Consistent marginals for the spin-1 XXZ comb with single-ion anisotropy and a Dzyaloshinskii–Moriya term

Each cell n ∈ ℤ has spins aₙ and bₙ of length 1 (ħ = 1), and

H = Σₙ [aˣₙaˣₙ₊₁ + aʸₙaʸₙ₊₁ + 2 aᶻₙaᶻₙ₊₁ + 0.5 (aˣₙbˣₙ + aʸₙbʸₙ + aᶻₙaˣₙ₊₁ − aˣₙaᶻₙ₊₁) + aᶻₙbᶻₙ + (aᶻₙ)² + (bᶻₙ)²].

Bound the ground-state energy per cell, e, by requiring a cluster's density matrix to look translation invariant.

Gaps and percentages come from the printed, rounded numbers, unless stated otherwise.

On the consecutive sites a₁, b₁, a₂, b₂, a₃ (written a₁…a₃), sharing each term equally among its copies gives

K = (1/2) [aˣ₁aˣ₂ + aʸ₁aʸ₂ + aˣ₂aˣ₃ + aʸ₂aʸ₃ + aᶻ₁bᶻ₁ + aᶻ₂bᶻ₂ + (bᶻ₁)² + (bᶻ₂)²] + aᶻ₁aᶻ₂ + aᶻ₂aᶻ₃ + (1/4) (aˣ₁bˣ₁ + aʸ₁bʸ₁ + aˣ₂bˣ₂ + aʸ₂bʸ₂ + aᶻ₁aˣ₂ − aˣ₁aᶻ₂ + aᶻ₂aˣ₃ − aˣ₂aᶻ₃) + (1/3) [(aᶻ₁)² + (aᶻ₂)² + (aᶻ₃)²],

whose translates add up to H. The lowest of the 243 levels of K is −1.7364. So e ≥ −1.737 (bounds are verified and rounded outwards). Averaged over translations, the true state has the same reduced density matrix (marginal) on a₁b₁a₂ and a₂b₂a₃, and minimizing ⟨K⟩ under that condition raises the bound to −1.612. To see what matters, each row below requires one more operator to have the same mean on all its copies in the cluster. Each was picked for its gain and simplicity, from up to 13 tried at that step.

operator | copies' means in the previous optimal density matrix | e ≥ | part of the full gain so far | lost if only this row is dropped (from unrounded values)
aˣₙbˣₙ + aʸₙbʸₙ | −1.11, −0.51 | −1.661 | 61% | 26%
(aᶻₙ)²(bˣₙ)² | 0.47, 0.62 | −1.651 | 69% | 1%
bʸₙaʸₙ₊₁ | 0.22, 0.48 | −1.644 | 74% | 11%
bˣₙaˣₙ₊₁ | 0.25, 0.42 | −1.637 | 80% | 9%
(aˣₙ)² | 0.717, 0.660, 0.655 | −1.634 | 82% | 1%
aᶻₙaˣₙ₊₁ | −0.11, −0.20 | −1.631 | 85% | 3%
bˣₙaᶻₙ₊₁ | −0.06, −0.18 | −1.629 | 86% | 2%

The multipliers of these conditions add terms that cancel between translates. Rounded, they give the certificate

K′ = 0.5 (aˣ₁aˣ₂ + aʸ₁aʸ₂) + 0.5 (aˣ₂aˣ₃ + aʸ₂aʸ₃) + aᶻ₁aᶻ₂ + aᶻ₂aᶻ₃ + 0.05 (aˣ₁bˣ₁ + aʸ₁bʸ₁) + 0.45 (aˣ₂bˣ₂ + aʸ₂bʸ₂) + 0.5 aᶻ₁bᶻ₁ + 0.5 aᶻ₂bᶻ₂ + 0.35 (aᶻ₁)² + 0.3 (aᶻ₂)² + 0.35 (aᶻ₃)² + 0.5 (bᶻ₁)² + 0.5 (bᶻ₂)² + 0.25 (aᶻ₁aˣ₂ − aˣ₁aᶻ₂) + 0.25 (aᶻ₂aˣ₃ − aˣ₂aᶻ₃) − 0.1 (aᶻ₁)²(bˣ₁)² + 0.1 (aᶻ₂)²(bˣ₂)² − 0.1 bʸ₁aʸ₂ + 0.1 bʸ₂aʸ₃ − 0.1 bˣ₁aˣ₂ + 0.1 bˣ₂aˣ₃ + 0.05 (aˣ₁)² − 0.05 (aˣ₂)² + 0.1 aᶻ₁aˣ₂ − 0.1 aᶻ₂aˣ₃ + 0.05 bˣ₁aᶻ₂ − 0.05 bˣ₂aᶻ₃.

The lowest of the 243 levels of K′ is −1.6349. So e ≥ −1.635. The last row's −1.629 uses the multipliers before rounding, and the full −1.612 uses all the conditions, in separate certificates.

Matrix-product states of bond dimension χ give e ≤ −1.351 (χ = 2), −1.382 (χ = 4), −1.449 (χ = 8), −1.458 (χ = 16) and −1.462 (χ = 32). The best product state found has −1.045, so the correlation energy is about 0.417. The table's three lower bounds impose no condition, equal means for the terms of H, and equal marginals. The gap from the third to −1.462 is given relative to the correlation energy.

best cluster tried of each length | states | no condition | terms of H | marginals | gap | time
a₁b₁a₂ | 27 | −2.263 | −2.262 | −2.260 | 191% | 0.4 s
a₁…b₂ | 81 | −2.206 | −2.206 | −2.204 | 178% | 0.09 s
a₁…a₃ | 243 | −1.737 | −1.642 | −1.612 | 36% | 1 s

Hence −1.612 ≤ e ≤ −1.462. The lower bound comes from the marginals on a₁…a₃, by a separate certificate that is not printed. On a₁…a₃, operators outside H close 17% of the gap left at −1.642.

uncertified mean (a selection) | optimum on 5 spins | trial state
aˣₙaˣₙ₊₁ + aʸₙaʸₙ₊₁ | −0.902 | −0.797
aᶻₙaᶻₙ₊₁ | −0.473 | −0.472
aˣₙbˣₙ + aʸₙbʸₙ | −0.643 | −0.611
aᶻₙbᶻₙ | −0.079 | −0.092
(aᶻₙ)² | 0.666 | 0.683
(bᶻₙ)² | 0.128 | 0.140
aᶻₙaˣₙ₊₁ − aˣₙaᶻₙ₊₁ | −0.314 | −0.291
(aᶻₙ)²(bˣₙ)² | 0.627 | 0.640

The optimum has entropy 1.57 bits on a₁…a₃ but 2.08 on a₁b₁a₂, a drop that no translation-invariant state can have.

With coefficient g on O = aᶻₙaˣₙ₊₁ − aˣₙaᶻₙ₊₁, equal marginals within a₁…a₃ and freshly optimized trial states with χ ≤ 16 give:

g | e ≥ | e ≤ | product state | gap | ⟨O⟩ at the optimum | in the trial state
0.25 | −1.552 | −1.405 | −1.045 | 41% | −0.162 | −0.140
0.5 | −1.612 | −1.458 | −1.045 | 37% | −0.314 | −0.289
0.75 | −1.709 | −1.549 | −1.099 | 36% | −0.463 | −0.432
1 | −1.842 | −1.673 | −1.218 | 37% | −0.598 | −0.558
1.5 | −2.198 | −2.006 | −1.534 | 41% | −0.811 | −0.746